Bazley's projection for a perturbed oscillator on the line

(a) A particle on the line has H = −d²/dx² + V with V = V₀ + P, V₀ = x² and P = 1/(2(x² + 1)²) (ħ²/2m = 1). E₀ is its lowest energy. Bound E₀ from below using only matrix elements of 1/P.
(b) As in (a), with P = 1/(2(x² + 2)²).
(c) As in (a), with P = 1/(2(x² + 4)²).

Bounds are rounded outwards (lower ones down, upper ones up). Gaps and percentages come from the rounded numbers as printed.

(a) The ground state has no node, so work among even states. By symmetry all formulas are written for x > 0.

With V₀ alone the levels are eₙ = 4n + 1, so E₀ ≥ 1. As P > 0, Cauchy–Schwarz gives P ≥ Σ|φᵢ⟩(M⁻¹)ᵢⱼ⟨φⱼ| over the first few eigenfunctions, with Mᵢⱼ = (φᵢ, φⱼ/P). This leaves all other levels unmoved. Here 1/P = 2x⁴ + 4x² + 2. In units of ‖φ₀‖², integrals are averages over e^(−x²), with ⟨xⁿ⁺²⟩/⟨xⁿ⟩ = (n + 1)/2.

Start with φ₀ = e^(−x²/2):
  M₀₀ = ⟨2 + 4x² + 2x⁴⟩ = 2 + 2 + 3/2 = 11/2
The lowest level moves to 1 + 2/11 = 13/11, which is under e₁ = 5 and so bounds E₀.

Add φ₁ = (1 − 2x²)e^(−x²/2), of energy 5 and squared norm 2:
  M₀₁ = ⟨2 − 6x⁴ − 4x⁶⟩ = 2 − 9/2 − 15/2 = −10
  M₁₁ = ⟨2 − 4x² − 6x⁴ + 8x⁶ + 8x⁸⟩ = 2 − 2 − 9/2 + 15 + 105/2 = 63
On this span the operator is diag(e) + M⁻¹diag(‖φ‖²) = [[619/493, 40/493], [20/493, 2487/493]]. Its characteristic equation 493E² − 3106E + 3121 = 0 has no root below 1.254, which is under e₂ = 9 and so bounds E₀.

Upper bound. Take ψ = (1 + x²)φ with φ = e^(−x²), where the prefactor cancels the denominator of P. Averaging over the normalized φ², ⟨xⁿ⁺²⟩/⟨xⁿ⟩ = (n + 1)/4, so ⟨x²⟩ = 1/4, ⟨x⁴⟩ = 3/16 and ⟨x⁶⟩ = 15/64. Then
  norm = ⟨x⁴ + 2x² + 1⟩ = 3/16 + 1/2 + 1 = 27/16
  kinetic = ⟨4x⁶⟩ = 15/16
  potential = ⟨x⁶ + 2x⁴ + x² + 1/2⟩ = 15/64 + 3/8 + 1/4 + 1/2 = 87/64
and E₀ ≤ (15/16 + 87/64)/(27/16) = 49/36 < 1.362.

So 1.254 ≤ E₀ ≤ 1.362, a gap of 35% of the shift that P causes (0.306). Numerically (uncertified) E₀ ≈ 1.3059. On the same scale the lower bounds 1.000, 1.181 and 1.254 miss it by 100%, 41% and 17%, and the upper by 18%.

(b) With V₀ alone the levels are eₙ = 4n + 1, so E₀ ≥ 1. Here 1/P = 2x⁴ + 8x² + 8.

Start with φ₀ = e^(−x²/2):
  M₀₀ = ⟨8 + 8x² + 2x⁴⟩ = 8 + 4 + 3/2 = 27/2
The lowest level moves to 1 + 2/27 = 29/27, which is under e₁ = 5 and so bounds E₀.

Add φ₁ = (1 − 2x²)e^(−x²/2), of energy 5 and squared norm 2:
  M₀₁ = ⟨8 − 8x² − 14x⁴ − 4x⁶⟩ = 8 − 4 − 21/2 − 15/2 = −14
  M₁₁ = ⟨8 − 24x² + 2x⁴ + 24x⁶ + 8x⁸⟩ = 8 − 12 + 3/2 + 45 + 105/2 = 95
On this span the operator is diag(e) + M⁻¹diag(‖φ‖²) = [[2363/2173, 56/2173], [28/2173, 10919/2173]]. Its characteristic equation 2173E² − 13282E + 11873 = 0 has no root below 1.0873, which is under e₂ = 9 and so bounds E₀.

Upper bound. Take ψ = (2 + x²)φ with φ = e^(−5x²/6), where the prefactor cancels the denominator of P. Averaging over the normalized φ², ⟨xⁿ⁺²⟩/⟨xⁿ⟩ = 3(n + 1)/10, so ⟨x²⟩ = 3/10, ⟨x⁴⟩ = 27/100 and ⟨x⁶⟩ = 81/200. Then
  norm = ⟨x⁴ + 4x² + 4⟩ = 27/100 + 6/5 + 4 = 547/100
  kinetic = ⟨25x⁶/9 + 40x⁴/9 + 16x²/9⟩ = 9/8 + 6/5 + 8/15 = 343/120
  potential = ⟨x⁶ + 4x⁴ + 4x² + 1/2⟩ = 81/200 + 27/25 + 6/5 + 1/2 = 637/200
and E₀ ≤ (343/120 + 637/200)/(547/100) = 1813/1641 < 1.1049.

So 1.0873 ≤ E₀ ≤ 1.1049, a gap of 19% of the shift that P causes (0.0918). Numerically (uncertified) E₀ ≈ 1.09178. On the same scale the lower bounds 1.0000, 1.0740 and 1.0873 miss it by 100%, 19% and 4.9%, and the upper by 14%.

(c) With V₀ alone the levels are eₙ = 4n + 1, so E₀ ≥ 1. Here 1/P = 2x⁴ + 16x² + 32.

Start with φ₀ = e^(−x²/2):
  M₀₀ = ⟨32 + 16x² + 2x⁴⟩ = 32 + 8 + 3/2 = 83/2
The lowest level moves to 1 + 2/83 = 85/83, which is under e₁ = 5 and so bounds E₀.

Add φ₁ = (1 − 2x²)e^(−x²/2), of energy 5 and squared norm 2:
  M₀₁ = ⟨32 − 48x² − 30x⁴ − 4x⁶⟩ = 32 − 24 − 45/2 − 15/2 = −22
  M₁₁ = ⟨32 − 112x² + 66x⁴ + 56x⁶ + 8x⁸⟩ = 32 − 56 + 99/2 + 105 + 105/2 = 183
On this span the operator is diag(e) + M⁻¹diag(‖φ‖²) = [[14587/14221, 88/14221], [44/14221, 71271/14221]]. Its characteristic equation 14221E² − 85858E + 73105 = 0 has no root below 1.02573, which is under e₂ = 9 and so bounds E₀.

Upper bound. Take ψ = (4 + x²)φ with φ = e^(−2x²/3), where the prefactor cancels the denominator of P. Averaging over the normalized φ², ⟨xⁿ⁺²⟩/⟨xⁿ⟩ = 3(n + 1)/8, so ⟨x²⟩ = 3/8, ⟨x⁴⟩ = 27/64 and ⟨x⁶⟩ = 405/512. Then
  norm = ⟨x⁴ + 8x² + 16⟩ = 27/64 + 3 + 16 = 1243/64
  kinetic = ⟨16x⁶/9 + 80x⁴/9 + 100x²/9⟩ = 45/32 + 15/4 + 25/6 = 895/96
  potential = ⟨x⁶ + 8x⁴ + 16x² + 1/2⟩ = 405/512 + 27/8 + 6 + 1/2 = 5461/512
and E₀ ≤ (895/96 + 5461/512)/(1243/64) = 30703/29832 < 1.02920.

So 1.02573 ≤ E₀ ≤ 1.02920, a gap of 13% of the shift that P causes (0.0260). Numerically (uncertified) E₀ ≈ 1.025970. On the same scale the lower bounds 1.00000, 1.02409 and 1.02573 miss it by 100%, 7.2% and 0.92%, and the upper by 12%.